Forces and potentials from energy bounds for ¹A′ and ³A′ in LiH₂³⁺ (triangle with sides R and 3R/2 at 90°, R = 1.25 bohr)

Two electrons move in the continuum around fixed nuclei: H(1) is a distance R from H(2) and Li is 3R/2 from it, at an angle of 90°, where R = 1.25. In atomic units Ĥ = h₁ + h₂ + 1/r₁₂, with h = −∇²/2 − 1/r_H(1) − 1/r_H(2) − 3/r_Li. Energies omit the nuclear repulsion, 1/1.25 + 3/1.875 + 3/2.2535 ≈ 3.731. The point group is Cs, with H(1) at (1.51, 0, 0), H(2) at (0.67, −0.93, 0) and Li at (−0.73, 0.31, 0). In each of the sectors ¹A′ (totally symmetric) and ³A′, the levels are E₀ ≤ E₁ ≤ …, with each multiplet counted once. What does an enclosure of E₀ prove about the exact state?

Bounds are rounded outwards (lower ones and ρ down, upper ones up), and the factor 2λ + 2c − s is rounded up. Relative widths come from the printed numbers.

Certified lower bounds on the levels of h include −5.487 (1a′), −2.875 (2a′), −2.122 (3a′) and −1.795 (4a′). Their sums bound the levels of Ĥ, as the repulsion is positive. Bazley's projection, 1/r₁₂ ≥ (Q r₁₂ Q)⁻¹ with Q spanned by the pairs of 40 orbitals, restores part of it:

sector | some low configurations without repulsion | Bazley's E₀ ≥ | Bazley's E₁ ≥
¹A′ | (1a′)² −10.974, 1a′ 2a′ −8.362, 1a′ 3a′ −7.609 | −9.401 | −7.754
³A′ | 1a′ 2a′ −8.362, 1a′ 3a′ −7.609, 1a′ 4a′ −7.282 | −7.807 | −7.017

A normalized ψ of K correlated Gaussians has λ = ⟨Ĥ⟩ and r = (Ĥ − λ)ψ. Even with half its kinetic energy, h is certified to stay above −10.9. So with T the electrons' kinetic energy and any s > 0, Ĥ + c ≥ (T + s)/2 for c = 21.8 + s/2. Given ρ ≤ E₁ and μ ≥ ⟨r|(Ĥ + c)⁻¹|r⟩, the weighted Temple inequality bounds λ − E₀ by ε = μ(ρ + c)/(ρ − λ). Where Bazley's bound on E₀ is closer, ε is the distance to that. The part χ of ψ orthogonal to the exact state lies above ρ and has ⟨χ|Ĥ − E₀|χ⟩ ≤ ε, so ‖χ‖² ≤ b = ε/(ρ − λ) and ⟨χ|T|χ⟩ ≤ τ = 2ε + (2λ + 2c − s)b. By hydrogen's inequality ⟨χ|1/r|χ⟩ ≤ ‖χ‖‖∇χ‖, its 1/r₁₂ is at most √(bτ), and its Σ1/r over both electrons twice that. For an operator A ≥ 0, √⟨A⟩ obeys the triangle inequality, so the exact mean lies between the two values (√⟨ψ|A|ψ⟩ ± √⟨χ|A|χ⟩)², once the larger is divided by 1 − b. Each step is rounded outwards, with μ covering the rounding of λ, and each ± has one more unit in its last digit for the rounding of the root before it.

¹A′ has ρ = −7.754, s = 5 and c = 24.3. Some smaller bases give:

K | λ | μ | ε | b | τ | √(T in ψ) ± √τ | exact T
32 | −9.26175 | 0.000697 | 0.00765 | 0.00508 | 0.143 | 2.681 ± 0.380 | [5.2, 9.5]
64 | −9.262027 | 6.09×10⁻⁵ | 0.000669 | 0.000444 | 0.0125 | 2.681 ± 0.113 | [6.5, 7.9]
128 | −9.2620492 | 6.01×10⁻⁶ | 0.0000660 | 4.38×10⁻⁵ | 0.00124 | 2.6808 ± 0.0354 | [6.99, 7.38]

At K = 256 (28 s), λ = −9.2620511 and μ = 1.05×10⁻⁶. Rounding up, ε = 0.0000116, b = 0.0000116/1.5080511 = 7.70×10⁻⁶, τ = 2·0.0000116 + 25.08·7.70×10⁻⁶ = 0.000217 and √(bτ) = 4.09×10⁻⁵.

A | mean in ψ | its root ± √(bound in χ) | exact mean | relative width
T | 7.18685 | 2.6808 ± 0.0149 | [7.10, 7.27] | 2.4%
1/r₁₂ | 1.545132 | 1.24303 ± 0.00641 | [1.529, 1.562] | 2.1%
Σ1/r_H(1) | 0.914007 | 0.95604 ± 0.00906 | [0.896, 0.932] | 3.9%
Σ1/r_H(2) | 1.107967 | 1.05260 ± 0.00906 | [1.088, 1.128] | 3.6%
Σ1/r_Li | 5.324019 | 2.30738 ± 0.00906 | [5.282, 5.366] | 1.6%

³A′ has ρ = −7.017, s = 5 and c = 24.3. Some smaller bases give:

K | λ | μ | ε | b | τ | √(T in ψ) ± √τ | exact T
32 | −7.7925 | 0.00311 | 0.0145 | 0.0187 | 0.553 | 2.374 ± 0.745 | [2.6, 10.0]
64 | −7.79378 | 0.000336 | 0.00748 | 0.00963 | 0.285 | 2.374 ± 0.535 | [3.3, 8.6]
128 | −7.793919 | 3.92×10⁻⁵ | 0.000873 | 0.00113 | 0.0335 | 2.374 ± 0.185 | [4.7, 6.6]

At K = 256 (25 s), λ = −7.793933 and μ = 6.41×10⁻⁶. Rounding up, ε = 0.000143, b = 0.000143/0.776933 = 0.000185, τ = 2·0.000143 + 28.02·0.000185 = 0.00547 and √(bτ) = 0.00101.

A | mean in ψ | its root ± √(bound in χ) | exact mean | relative width
T | 5.63825 | 2.3745 ± 0.0741 | [5.29, 6.00] | 13%
1/r₁₂ | 0.53523 | 0.7316 ± 0.0319 | [0.489, 0.584] | 18%
Σ1/r_H(1) | 1.50782 | 1.2279 ± 0.0451 | [1.39, 1.63] | 16%
Σ1/r_H(2) | 1.72336 | 1.3128 ± 0.0451 | [1.60, 1.85] | 15%
Σ1/r_Li | 3.57874 | 1.8918 ± 0.0451 | [3.41, 3.76] | 9.8%

The total energy E is E₀ ∈ [λ − ε, λ] plus the centres' own [3.7312, 3.7313]. The virial theorem gives the force on a uniform stretch, −R dE/dR = E + ⟨T⟩:

state | E | E + ⟨T⟩ | dE/dR | the frame tends to
¹A′ | [−5.5309, −5.5307] | [1.5691, 1.7393] | [−1.40, −1.25] | expand
³A′ | [−4.0629, −4.0626] | [1.2271, 1.9374] | [−1.55, −0.98] | expand

The exact means are ordered as follows.
T: ³A′ < ¹A′
1/r₁₂: ³A′ < ¹A′
Σ1/r_H(1): ¹A′ < ³A′
Σ1/r_H(2): ¹A′ < ³A′
Σ1/r_Li: ³A′ < ¹A′